A particle in a polyiamond of 22 triangles

·· ·· ·· ·· ·· ·· ·· ▲A ▼B ··
·· ·· ·· ▼C ▲D ▼E ▲F ▼G ·· ··
·· ▲H ▼I ▲J ▼K ▲L ▼M ▲N ▼O ▲P
▲Q ▼R ▲S ▼T ▲U ▼V ·· ·· ·· ··

These equilateral triangles of side 1 are joined along their common edges. Bound the lowest eigenvalue λ₁ of the continuum −∇² with hard walls. Which corners limit the accuracy?

Bounds are rounded outwards (lower ones down, upper ones up), and the tabulated levels μ are rounded down. Gaps come from the printed bounds.

The area is 11√3/2, so Faber–Krahn gives λ₁ ≥ 1.907. Along the three lattice directions, chord lengths ℓ are at most (5, 4, 3) in L; (5, 3, 3) in K; (4, 3, 3) in V. Each chord costs at least π²/ℓ², |∇ψ|² is 2/3 of the three squared derivatives' sum, and no triangle, listed or not, has a smaller Σ1/ℓ² than the first, so λ₁ ≥ (2π²/3)(1/25 + 1/16 + 1/9) ≥ 1.405.

Crouzeix–Raviart functions are linear on each triangle and match only at edge midpoints. Their lowest level μ obeys μu = 16u − 4s, where s sums u over the other edges of an edge's two triangles. By Collatz–Wielandt, the largest s/u for any positive u on the 24 inner edges bounds μ from below:

edge | u | s | s/u ≤
AB | 4 | 12 | 3.000
AG | 12 | 4 + 36 = 40 | 3.334
CD | 41 | 51 + 84 = 135 | 3.293
DE | 51 | 41 + 84 + 45 = 170 | 3.334
DK | 84 | 41 + 51 + 91 + 96 = 279 | 3.322
EF | 45 | 51 + 36 + 63 = 150 | 3.334
FG | 36 | 12 + 45 + 63 = 120 | 3.334
FM | 63 | 45 + 36 + 81 + 48 = 210 | 3.334
HI | 21 | 16 + 54 = 70 | 3.334
HR | 16 | 21 + 11 + 20 = 52 | 3.250
IJ | 54 | 21 + 91 + 68 = 180 | 3.334
JK | 91 | 84 + 54 + 68 + 96 = 302 | 3.319
JT | 68 | 54 + 91 + 39 + 42 = 226 | 3.324
KL | 96 | 84 + 91 + 81 + 63 = 319 | 3.323
LM | 81 | 63 + 96 + 63 + 48 = 270 | 3.334
LV | 63 | 96 + 81 + 32 = 209 | 3.318
MN | 48 | 63 + 81 + 16 = 160 | 3.334
NO | 16 | 48 + 5 = 53 | 3.313
OP | 5 | 16 | 3.200
QR | 11 | 16 + 20 = 36 | 3.273
RS | 20 | 16 + 11 + 39 = 66 | 3.300
ST | 39 | 68 + 20 + 42 = 130 | 3.334
TU | 42 | 68 + 39 + 32 = 139 | 3.310
UV | 32 | 63 + 42 = 105 | 3.282

So μ ≥ 16 − 4×10/3 = 8/3, from AG, DE, EF, FG, FM, HI, IJ, LM, MN and ST. Liu's bound 1/λ₁ ≤ 1/μ + (0.1893h)² allows for what such functions miss on triangles of side h. With h = 1 it gives λ₁ ≥ 2.434. From above, take a continuous piecewise linear ψ with these values on the lattice with h = 1/2, where dots lie on the wall:

                                 ·   ·   ·
                               ·   0   ·
             ·   ·   ·   ·   ·   1   ·
               ·   5   9   8   4   ·
         ·   ·   ·  14  16  10   ·   ·   ·
       ·   6  11  17  20  14   5   1   0   ·
     ·   6  12  17  19  13   ·   ·   ·   ·   ·
   ·   3   7  10  12   9   ·
 ·   ·   ·   ·   ·   ·   ·

With Σψ² = 3189 and Σψψ′ = 7505 over neighbouring pairs, λ₁ ≤ 32(9567 − 7505)/(9567 + 7505) ≤ 3.866. On finer meshes, the same two methods give:

h | edges | μ | lower | upper | gap/upper | time
1/2 | 114 | 3.134 | 3.048 | 3.859 | 21% | 9 ms
1/4 | 492 | 3.3048 | 3.280 | 3.562 | 7.9% | 20 ms
1/8 | 2040 | 3.371353 | 3.365 | 3.469 | 3.0% | 40 ms
1/16 | 8304 | 3.39769 | 3.396 | 3.437 | 1.2% | 0.3 s (also bounding λ₂ to λ₅)

The finest mesh also proves λ₂ ≥ ρ = 5.64. For a normalized trial state u of energy Λ < ρ and a field σ with div σ = −Λu, let η² = ∫|σ − ∇u|². Lehmann–Goerisch gives 1/λ₁ ≤ 1/Λ + ρη²/(Λ²(ρ − Λ)).

degree | triangles | η² | lower | upper Λ | gap/upper | time
2 | 88 | 0.071 | 3.29 | 3.47 | 5.2% | 10 ms
4 | 88 | 0.018 | 3.381 | 3.4272 | 1.3% | 20 ms
2 | 176, graded | 0.011 | 3.398 | 3.426 | 0.82% | 20 ms
4 | 264, graded | 8.6×10⁻⁵ | 3.41579 | 3.416014 | 0.0066% | 40 ms

At a corner of angle θ, ψ grows as r to the power 180°/θ. With degree 4 and no grading, the small triangles that touch singular corners hold these shares of η²:

corner shared by | angle | exponent | share
CDIJK | 300° | 3/5 | 72.4%
FGMNO | 300° | 3/5 | 17.5%
LMNV | 240° | 3/4 | 8.1%
AEFG | 240° | 3/4 | 1.5%
the other four together | – | – | 0.1%

The rest of the mesh holds 0.4%.